A massless particle in a potential that changes its power: local-energy bounds for a nonlocal operator

In the continuum in three dimensions (ħ = c = 1), H = |p| + V(r), where |p| = √(−∇²) and V = 0.5r√(1 + r). Bound the lowest level E for ℓ = 0, ℓ = 1 and ℓ = 3. Gaps are relative to the kinetic energy.

Bounds are rounded outwards (lower ones down, upper ones up). Gaps come from the printed numbers.

Dividing out r^ℓ turns each sector into the radial problem in D = 3 + 2ℓ dimensions. The kernel of |p| is negative off the diagonal, so Barta's inequality survives: E ≥ inf L, with L = V + (|p|ψ)/ψ, for any positive ψ. Take ψ = z^h Q(z), with z = a²/(a² + r²), h = (D + 1)/2 and a polynomial Q. Since z^h is the Poisson kernel, |p| acts on it by a derivative in a, and further derivatives give |p|z^(h+j) = z^h Tⱼ(z)/a, with T₀ = 2hz − 1 and Tⱼ₊₁ = Tⱼ + [Tⱼ/2 − (1 − z)(hTⱼ + zTⱼ′)]/(h + j). For each number of terms, a is chosen anew and linear programs choose Q, which is rounded to integers, and interval arithmetic proves each infimum. The tables show L at a few radii, the Ritz upper bound from the same functions, and the gap between the two bounds.

For ℓ = 0, D = 3, and the recursion starts with T₀ = −1 + 4z, T₁ = −1/4 − 2z + 6z², T₂ = −1/8 − z/2 − 3z² + 8z³ and T₃ = −5/64 − z/4 − 3z²/4 − 4z³ + 10z⁴.
- a = 1.5 and Q = 1 give L = V + (−2 + 8z)/3 ≥ 1.84, tightest at r ≈ 1.3. This ψ has ⟨|p|⟩ = 1 and ⟨V⟩ ≈ 1.0412.
- a = 2 and Q = 1 + 3276z give L = V + (−410 − 3274z + 9828z²)/Q ≥ 1.874, tightest at r = 0.
- a = 2 and Q = 1 + 3054z + 262z² give L = V + (−3189 − 24940z + 70152z² + 8384z³)/(8Q) ≥ 1.899, tightest at r ≈ 0 and 1.5.
- a = 1.5 and Q = 1 + 10638z − 14290z² + 5978z³ give L = V + (−42921 − 499888z + 3270864z² − 4423424z³ + 1912960z⁴)/(48Q) ≥ 1.948, tightest at r ≈ 0, 0.68 and 1.6.
- a = 2 and Q = 1 − 12z + 218z² − 178z³ − 52z⁴ + 80z⁵ give L ≥ 1.956, tightest at r ≈ 1.0 and 2.0.
terms | L(0.2) | L(0.6) | L(1.2) | L(2.5) | L(6) | lower | upper | gap | lower bound's time
1 | 2.06 | 2.01 | 1.85 | 2.38 | 7.43 | 1.84 | 2.042 | 18% | 4 ms
2 | 1.953 | 1.995 | 1.926 | 2.189 | 5.992 | 1.874 | 1.9728 | 8.9% | 80 ms
3 | 1.977 | 2.011 | 1.923 | 2.162 | 5.926 | 1.899 | 1.9725 | 6.6% | 0.1 s
4 | 1.994 | 1.950 | 1.960 | 2.136 | 5.709 | 1.948 | 1.9712 | 2.1% | 0.2 s
6 | 2.019 | 1.986 | 1.960 | 1.978 | 2.620 | 1.956 | 1.9706 | 1.3% | 0.2 s
With up to eight terms Ritz reaches 1.9706, which leaves a gap of 1.3% of the kinetic energy, itself about 1.11.

For ℓ = 1, D = 5, and the recursion starts with T₀ = −1 + 6z, T₁ = −1/6 − 2z + 8z², T₂ = −1/16 − 3z/8 − 3z² + 10z³ and T₃ = −1/32 − 3z/20 − 3z²/5 − 4z³ + 12z⁴.
- a = 2 and Q = 1 give L = V + (−1 + 6z)/2 ≥ 2.5, tightest at r = 0. This ψ has ⟨|p|⟩ = 5/4 and ⟨V⟩ ≈ 1.6030.
- a = 2 and Q = 1 + z give L = V + (−7 + 24z + 48z²)/(12Q) ≥ 2.6, tightest at r ≈ 1.6.
- a = 2.5 and Q = 1 − 12z + 184z² give L = V + (−21 − 78z − 1296z² + 3680z³)/(5Q) ≥ 2.641, tightest at r ≈ 0 and 1.9.
- a = 1.5 and Q = 4 + 11z − 27z² + 15z³ give L = V + (−443 + 948z + 15360z² − 31680z³ + 17280z⁴)/(144Q) ≥ 2.66, tightest at r ≈ 0.86 and 1.8.
- a = 2 and Q = 5 − 108z + 1029z² − 1843z³ + 1320z⁴ − 332z⁵ give L ≥ 2.7037, tightest at r ≈ 1.1 and 2.1.
terms | L(0.3) | L(0.8) | L(1.5) | L(4) | L(8) | lower | upper | gap | lower bound's time
1 | 2.61 | 2.62 | 2.61 | 4.57 | 11.68 | 2.5 | 2.853 | 23% | 3 ms
2 | 2.80 | 2.75 | 2.61 | 4.45 | 11.57 | 2.6 | 2.728 | 8.3% | 60 ms
3 | 2.752 | 2.782 | 2.678 | 3.425 | 6.872 | 2.641 | 2.7142 | 4.8% | 0.1 s
4 | 3.179 | 2.664 | 2.674 | 4.265 | 11.370 | 2.66 | 2.7143 | 3.5% | 0.1 s
6 | 2.7816 | 2.7199 | 2.7091 | 2.990 | 6.922 | 2.7037 | 2.71256 | 0.58% | 0.2 s
With up to eight terms Ritz reaches 2.71255, which leaves a gap of 0.57% of the kinetic energy, itself about 1.54.

For ℓ = 3, D = 9, and the recursion starts with T₀ = −1 + 10z, T₁ = −1/10 − 2z + 12z², T₂ = −1/40 − z/4 − 3z² + 14z³ and T₃ = −1/112 − z/14 − 3z²/7 − 4z³ + 16z⁴.
- a = 2 and Q = 1 give L = V + (−1 + 10z)/2 ≥ 3.72, tightest at r ≈ 2.1. This ψ has ⟨|p|⟩ = 9/4 and ⟨V⟩ ≈ 1.6589.
- a = 2.5 and Q = 1 + 4043z give L = V + (−4053 − 80760z + 485160z²)/(25Q) ≥ 3.793, tightest at r ≈ 2.0.
- a = 2 and Q = 1 + 15722z − 28417z² + 14217z³ give L = V + (−79177 − 2027620z + 21425760z² − 36376480z³ + 18197760z⁴)/(160Q) ≥ 3.836, tightest at r ≈ 1.2 and 2.1.
- a = 2.5 and Q = 245 − 2705z + 10642z² − 15115z³ + 9285z⁴ − 2017z⁵ give L ≥ 3.86991, tightest at r ≈ 3.8.
- With three terms the search removed under 15% of the error, so no bound is listed.
terms | L(0.4) | L(1.2) | L(2.5) | L(5) | L(12) | lower | upper | gap | lower bound's time
1 | 4.54 | 4.07 | 3.79 | 6.31 | 21.27 | 3.72 | 3.909 | 8.6% | 4 ms
2 | 4.076 | 3.942 | 3.859 | 6.084 | 20.08 | 3.793 | 3.8789 | 3.9% | 70 ms
4 | 4.437 | 3.837 | 3.876 | 5.973 | 19.80 | 3.836 | 3.8735 | 1.7% | 0.2 s
6 | 3.9605 | 3.87481 | 3.87033 | 5.053 | 21.70 | 3.86991 | 3.87263 | 0.12% | 0.3 s
With up to eight terms Ritz reaches 3.87259, which leaves a gap of 0.12% of the kinetic energy, itself about 2.21.

The step from ℓ = 0 to ℓ = 1 is between 0.733 and 0.757.